The one-dimensional exponential model of N⁴⁺

Three electrons on a continuous line repel by w(r) = exp(−r/3), in atomic units. A nucleus of charge 7 attracts each with v(x) = −7 exp(−|x|/3). E is the lowest doublet, and E′ the lowest quartet.

Bounds, including those on v, orbital energies and Onsager's cost, are rounded outwards (lower ones down, upper ones up). Gaps and the percentage recovered come from the printed numbers.

Cutting the line at ±7 with Neumann conditions can only lower E, and v ≥ −0.679 outside. With one, two or three electrons out there, their repulsion dropped and the rest bounded as below, the energy is at least −10.544 − 0.679 = −11.223, −5.680 − 2 × 0.679 = −7.038 or −3 × 0.679 = −2.037. So a lower bound for |x| < 7 holds on the whole line, up to −11.223.

At the nucleus, v(0) = −7. Inside the cuts, orbitals 1 to 6 have energies of at least −5.680, −4.136, −3.241, −2.504, −1.951, −1.484. Dropping w gives E ≥ −2 × 5.680 − 4.136 = −15.496.

Onsager: w is positive definite, so the three electrons with countercharge 2.4 at 0 have energy ≥ 0, self-terms included. In place of their repulsion, v becomes −4.6 exp(−|x|/3), at a cost of ½(3 + 2.4²)w(0) ≤ 4.380. The new levels inside the cuts give E ≥ −2 × 3.614 − 2.480 − 4.380 = −14.088, recovering 66% of w's effect (about 2.14).

A preliminary trial state gives E ≤ −13.36. Bazley's inequality w ≥ P[P(w + c)⁻¹P]⁻¹P − c holds for any projection P and shift c > 0. If P keeps the orbital products with energy under the cutoff −13.36 + 3c, all others stay at or above −13.36, and a finite matrix gives the bound. Projected singly, the pairs in the orbitals (1,1,2), even or odd under exchange, would trade means for harmonic means:
pair | number | ⟨w⟩ | 1/⟨1/(w + 0.1)⟩ − 0.1
(1,1) even | 1 | 0.821 | 0.802
(1,2) odd | 1.5 | 0.706 − 0.066 ≈ 0.640 | 0.618
(1,2) even | 0.5 | 0.706 + 0.066 ≈ 0.772 | 0.744
First order is about −15.496 + 0.821 + 1.5 × 0.640 + 0.5 × 0.772 ≈ −13.329. The cutoff −13.06 keeps five doublets and gives −13.392. The best trial state's main configurations in the first eight orbitals have these uncertified weights.
orbitals | energy | in that matrix's lowest state | in the best trial state
(1,1,2) | −2 × 5.680 − 4.136 = −15.496 | 0.9884 | 0.9809
(1,1,4) | −2 × 5.680 − 2.504 = −13.864 | 0.0116 | 0.0122
(1,2,3) | −5.680 − 4.136 − 3.241 = −13.057 | left out | 0.0063
(1,1,6) | −2 × 5.680 − 1.484 = −12.844 | left out | 0.0002
all others | – | under 0.0005 | 0.0004

Rayleigh–Ritz with walls at ±7 gives upper bounds, and gaps are relative to w's effect, 2.14.
c | cutoff | Neumann states | lower | upper | gap | time
0.1 | −13.06 | 5 | −13.392 | −13.344 | 2.2% | 50 ms
0.5 | −11.86 | 14 | −13.3667 | −13.3592 | 0.35% | 50 ms
1 | −10.36 | 37 | −13.3626 | −13.3602 | 0.11% | 60 ms
2 | −7.36 | 153 | −13.36120 | −13.36052 | 0.032% | 90 ms
3 | −4.36 | 432 | −13.36088 | −13.36059 | 0.014% | 0.19 s
5 | 1.64 | 1502 | −13.360726 | −13.360636 | 0.0042% | 1.8 s
With fewer states, Neumann cuts at ±1 give −14.053 inside but only −16.228 outside, and walls there give −8.776. Neumann cuts at ±3 give −13.387 inside and −13.121 outside, and walls there give −13.337. Altogether −13.360726 ≤ E ≤ −13.360636.

The same method encloses the other state.
state | bound without w (inside the cuts) | main orbitals and weight | lower | upper | minus E
lowest quartet | −13.057 | (1,2,3), 97% | −11.381128 | −11.381117 | [1.979508, 1.979609]

Heavier nuclei give:
nuclear charge | E | E′ − E
8 | [−15.78240, −15.78208] | [2.25309, 2.25352]
9 | [−18.23105, −18.23070] | [2.51547, 2.51586]
11 | [−23.19252, −23.19239] | [3.01256, 3.01274]